Exactly solvable pieces for the spin-1/2 Heisenberg model on the frustrated bilayer anisotropic triangular lattice, J = (2/3, 1, −1/2, −1/4, 1/2)

Spins 1/2 sit on the infinite frustrated bilayer anisotropic triangular lattice. Its 2D cell has two sites (A1, A2), and A1(0,1) is A1 shifted by (0,1) cells. Each cell's 13 bonds form five symmetry classes:
class 1, J₁ = 2/3: A1–A1(0,1), A1–A1(1,−1), A2–A2(0,1), A2–A2(1,−1) (in a layer, making separate nets)
class 2, J₂ = 1: A1–A1(1,0), A2–A2(1,0) (in a layer, making chains)
class 3, J₃ = −1/2: A1–A2 (rungs, making dimers)
class 4, J₄ = −1/4: A1–A2(0,1), A1–A2(0,−1), A1–A2(1,−1), A1–A2(−1,1) (diagonals between the layers, making separate nets)
class 5, J₅ = 1/2: A1–A2(1,0), A1–A2(−1,0) (diagonals between the layers, making chains)
H = Σ J Sᵢ·Sⱼ counts each bond once, with ħ = 1. Bound the ground-state energy per site, e.

Decimal bounds are rounded outwards (lower ones down, upper ones up). Gaps and percentages come from the printed numbers.

Let cₖ be the mean of ⟨S·S⟩ over class k. The classes have 2, 1, 1/2, 2 and 1 bonds per site, so e = (4/3)c₁ + c₂ − (1/4)c₃ − (1/2)c₄ + (1/2)c₅. An operator inequality on a small piece, averaged over its symmetry copies, constrains c₁, c₂, c₃, c₄ and c₅ in any state. Minimizing e under such constraints gives a lower bound. A piece's sites are numbered as listed, and a sum of spins shares its letter with its quantum number.

Single bonds allow −3/4 ≤ c₁, c₂, c₃, c₄, c₅ ≤ 1/4, so e ≥ −37/16, with the optimum c = (−3/4, −3/4, 1/4, 1/4, −3/4).

Stars.
(a) On the four-arm star {A1, A1(1,0), A1(−1,0), A2(1,0), A2(−1,0)}, K = S₂+S₃+S₄+S₅ and T = S₁+K give S₁·K = (1/2)T(T+1) − (1/2)K(K+1) − 3/8, with minimum −3/2 at (K, T) = (2, 3/2) (next −1 at (1, 1/2), then 0 at (0, 1/2)). Its bonds 1–2, 1–3 (class 2) and 1–4, 1–5 (class 5) give 2c₂ + 2c₅ ≥ −3/2, which the last optimum's −3 violates.
(b) On the six-arm star {A1, A1(1,0), A1(−1,0), A1(0,1), A1(0,−1), A1(1,−1), A1(−1,1)}, K = S₂+…+S₇ and T = S₁+K give S₁·K = (1/2)T(T+1) − (1/2)K(K+1) − 3/8, with minimum −2 at (K, T) = (3, 5/2) (next −3/2 at (2, 3/2), then −1 at (1, 1/2)). Its bonds 1–4, 1–5, 1–6, 1–7 (class 1) and 1–2, 1–3 (class 2) give 4c₁ + 2c₂ ≥ −2, which the last optimum's −9/2 violates.
(c) On the eight-arm star {A1, A1(1,0), A1(−1,0), A1(0,1), A1(0,−1), A2(1,0), A2(−1,0), A1(1,−1), A1(−1,1)}, K = S₂+…+S₉ and T = S₁+K give S₁·K = (1/2)T(T+1) − (1/2)K(K+1) − 3/8, with minimum −5/2 at (K, T) = (4, 7/2) (next −2 at (3, 5/2), then −3/2 at (2, 3/2)). Its bonds 1–4, 1–5, 1–8, 1–9 (class 1), 1–2, 1–3 (class 2) and 1–6, 1–7 (class 5) give 4c₁ + 2c₂ + 2c₅ ≥ −5/2, which the last optimum's −6 violates.
By c₃ ≤ 1/4, c₄ ≤ 1/4, (a), (b) and (c), e = (1/4)(−c₃) + (1/2)(−c₄) + (1/6)(2c₂ + 2c₅) + (1/4)(4c₁ + 2c₂) + (1/12)(4c₁ + 2c₂ + 2c₅) ≥ −1/16 − 1/8 − 1/4 − 1/2 − 5/24 = −55/48, now at c = (−1/4, −1/2, 1/4, 1/4, −1/4).

Simplices.
(d) On the triangle {A1, A1(1,0), A1(0,1)}, T = S₁+S₂+S₃ gives S₁·S₂ + S₁·S₃ + S₂·S₃ = (1/2)T(T+1) − 9/8, with minimum −3/4 at T = 1/2 (next 3/4 at 3/2). Its bonds 1–3, 2–3 (class 1) and 1–2 (class 2) give 2c₁ + c₂ ≥ −3/4, which the last optimum's −1 violates.
By c₃ ≤ 1/4, c₄ ≤ 1/4, (a), (c) and (d), e = (1/4)(−c₃) + (1/2)(−c₄) + (1/6)(2c₂ + 2c₅) + (1/12)(4c₁ + 2c₂ + 2c₅) + (1/2)(2c₁ + c₂) ≥ −1/16 − 1/8 − 1/4 − 5/24 − 3/8 = −49/48, now at c = (−1/4, −1/4, 1/4, 1/4, −1/2).

Complete multipartite pieces gain nothing, as c = (−1/4, −1/4, 1/4, 1/4, −1/2) still satisfies all 101 inequalities kept for these pieces, which aren't listed here.

Pieces with weighted inner bonds.
(e) On the tetrahedron {A1, A2, A2(0,1), A2(−1,1)}, K = S₂+S₃+S₄ and T = S₁+K give −3S₁·K + S₂·S₃ + S₂·S₄ + S₃·S₄ = −(3/2)T(T+1) + 2K(K+1), with minimum −3/2 at (K, T) = (1/2, 1) and (3/2, 2) (next 3/2 at (1/2, 0), then 9/2 at (3/2, 1)). Its bonds 2–3, 2–4 (class 1), 3–4 (class 2), 1–2 (class 3) and 1–3, 1–4 (class 4), counted with their weights, give 2c₁ + c₂ − 3c₃ − 6c₄ ≥ −3/2, which the last optimum's −3 violates.
(f) On the 7-site piece {A1, A1(1,0), A1(−1,0), A1(0,1), A1(−1,1), A1(0,−1), A1(1,−1)}, K = S₄+S₅, L = S₆+S₇, M = S₂+S₃+K+L and T = S₁+M give 2S₁·M + S₆·S₇ + S₄·S₅ = T(T+1) − M(M+1) + (1/2)L(L+1) + (1/2)K(K+1) − 9/4, with minimum −7/2 at (K, L, M, T) = (0, 0, 1, 1/2), (0, 1, 2, 3/2) and (1, 1, 3, 5/2) (next −5/2 at (0, 1, 1, 1/2) and (1, 1, 2, 3/2)), up to swapping like groups of sites. Its bonds 1–4, 1–5, 1–6, 1–7 (class 1) and 1–2, 1–3, 4–5, 6–7 (class 2), counted with their weights, give 8c₁ + 6c₂ ≥ −7/2, which the last optimum's −7/2 just meets.
(g) On the 9-site piece {A1, A1(1,0), A1(−1,0), A2(1,0), A2(−1,0), A1(0,1), A1(−1,1), A1(0,−1), A1(1,−1)}, K = S₆+S₇, L = S₈+S₉, M = S₂+S₃+S₄+S₅+K+L and T = S₁+M give 2S₁·M + S₈·S₉ + S₆·S₇ = T(T+1) − M(M+1) + (1/2)L(L+1) + (1/2)K(K+1) − 9/4, with minimum −9/2 at (K, L, M, T) = (0, 0, 2, 3/2), (0, 1, 3, 5/2) and (1, 1, 4, 7/2) (next −7/2), up to swapping like groups of sites. Its bonds 1–6, 1–7, 1–8, 1–9 (class 1), 1–2, 1–3, 6–7, 8–9 (class 2) and 1–4, 1–5 (class 5), counted with their weights, give 8c₁ + 6c₂ + 4c₅ ≥ −9/2, which the last optimum's −11/2 violates.
The new optimum also rests on a piece of an earlier kind.
(h) On the two-arm star {A1, A1(1,0), A1(−1,0)}, K = S₂+S₃ and T = S₁+K give S₁·K = (1/2)T(T+1) − (1/2)K(K+1) − 3/8, with minimum −1 at (K, T) = (1, 1/2) (next 0 at (0, 1/2), then 1/2 at (1, 3/2)). Its two bonds of class 2 give 2c₂ ≥ −1, which the last optimum's −1/2 satisfies.
By (h), (e), (f) and (g), e = (1/48)(2c₂) + (1/12)(2c₁ + c₂ − 3c₃ − 6c₄) + (1/48)(8c₁ + 6c₂) + (1/8)(8c₁ + 6c₂ + 4c₅) ≥ −1/48 − 1/8 − 7/96 − 9/16 = −25/32, now at c = (−1/16, −1/2, 1/4, 1/48, −1/4).

Trial states give upper bounds.
Point the spins in a plane, with A1 at 0°, A2 at 0°, and turn them by 165° and 255° per cell along the two axes. Then c₁ = (1/8)cos 90° + (1/8)cos 105°, c₂ = (1/4)cos 165°, c₃ = (1/4)cos 0°, c₄ = (1/8)cos 90° + (1/8)cos 105° and c₅ = (1/4)cos 165°, so e ≤ −0.4516.
Put the whole cell up, reversing with each step along the first axis. Then 2 of 4, 2 of 2, 0 of 1, 2 of 4 and 2 of 2 bonds are antiparallel, so c = (0, −1/4, 1/4, 0, −1/4) and e ≤ −7/16 = −0.4375.
On each antiparallel bond of class 1, 2 or 5, with i up and j down, now apply exp(−2iθ SˣᵢSʸⱼ), and write s = sin θ, u = cos θ. These gates commute, and a partner of spin S shortens a site's mean spin by u^(2S). Summing 2S over a site's partners gives m = 6. With g = uᵐ⁻¹, a gated bond's ⟨S·S⟩ is multiplied by gᵢgⱼ + s(gᵢ + gⱼ), and any other's by u^(2S) for each partner that its ends don't share:
  c₁ = (1/8)u⁸ − (1/8)u¹⁰ − (1/4)su⁵
  c₂ = −(1/4)u¹⁰ − (1/2)su⁵
  c₃ = (1/4)u⁴
  c₄ = (1/8)u⁸ − (1/8)u¹²
  c₅ = −(1/4)u¹⁰ − (1/2)su⁵
At s = 0.21, c ≈ (−0.04230, −0.29333, 0.22844, 0.00900, −0.29333) and e ≤ −0.5580.

Each row keeps the pieces above it, except in the last column. Gaps run from the exact fractions above to the −0.5580 of the gated state, relative to its magnitude.
pieces added | inequalities kept for these pieces (the strongest for each left side) | e ≥ | gap | e ≥ from these and single bonds
single bonds | 10 | −2.3125 | 314% | −2.3125
stars | 58 | −1.1459 | 105% | −1.1459
simplices | 12 | −1.0209 | 83% | −1.1459
complete multipartite pieces | 101 | −1.0209 | 83% | −1.3750
pieces with weighted inner bonds | 2895 | −0.7813 | 40% | −0.7813
The last column also rests on:
  c₂ + c₃ + c₅ ≥ −3/4, from equal weights on the triangle {A1, A2, A2(1,0)}
  2c₁ + 2c₂ ≥ −2, from equal weights on the square {A1, A1(0,1), A1(1,0), A1(−1,1)} (opposite corners first)
  3c₁ + 2c₂ + 2c₄ + c₅ ≥ −2, from equal weights on the square pyramid {A1(0,1), A1, A2, A1(1,0), A1(−1,1)}
  4c₂ + 4c₅ ≥ −3, from equal weights on the complete bipartite graph of 2 + 4 sites {A1, A2, A1(1,0), A1(−1,0), A2(1,0), A2(−1,0)}
  4c₂ + c₃ + 2c₅ ≥ −9/4, from weights 2 (1–2, 1–3, 1–4) and 1 (3–4) on the tailed triangle {A1, A1(−1,0), A1(1,0), A2(1,0)}
  for simplices, e = (7/12)(−c₃) + (1/2)(−c₄) + (1/6)c₅ + (2/3)(2c₁ + c₂) + (1/3)(c₂ + c₃ + c₅) ≥ −7/48 − 1/8 − 1/8 − 1/2 − 1/4 = −55/48
  for complete multipartite pieces, e = (1/4)(−c₃) + (4/3)(−c₄) + (1/24)(2c₁ + 2c₂) + (5/12)(3c₁ + 2c₂ + 2c₄ + c₅) + (1/48)(4c₂ + 4c₅) ≥ −1/16 − 1/3 − 1/12 − 5/6 − 1/16 = −11/8
  for pieces with weighted inner bonds, e = (1/96)(−c₃) + (1/96)(4c₂ + c₃ + 2c₅) + (1/12)(2c₁ + c₂ − 3c₃ − 6c₄) + (5/192)(8c₁ + 6c₂) + (23/192)(8c₁ + 6c₂ + 4c₅) ≥ −1/384 − 3/128 − 1/8 − 35/384 − 69/128 = −25/32
Of the inequalities kept in all rows together, 3053 aren't printed above, as no bound in the table needs them.

So −0.7813 ≤ e ≤ −0.5580. The gated state leaves slack 0.4133 in (h), 0.3828 in (e), 1.4016 in (f) and 1.2283 in (g). Multiplied by 1/48, 1/12, 1/48 and 1/8, that is 4%, 14%, 13% and 69% of the gap of 0.2233. With e ≤ −0.5580, single bonds and the lettered inequalities force −0.500 ≤ c₁ ≤ 0.129; c₂ ≥ −0.500; c₄ ≥ −0.426; c₅ ≤ 0.197.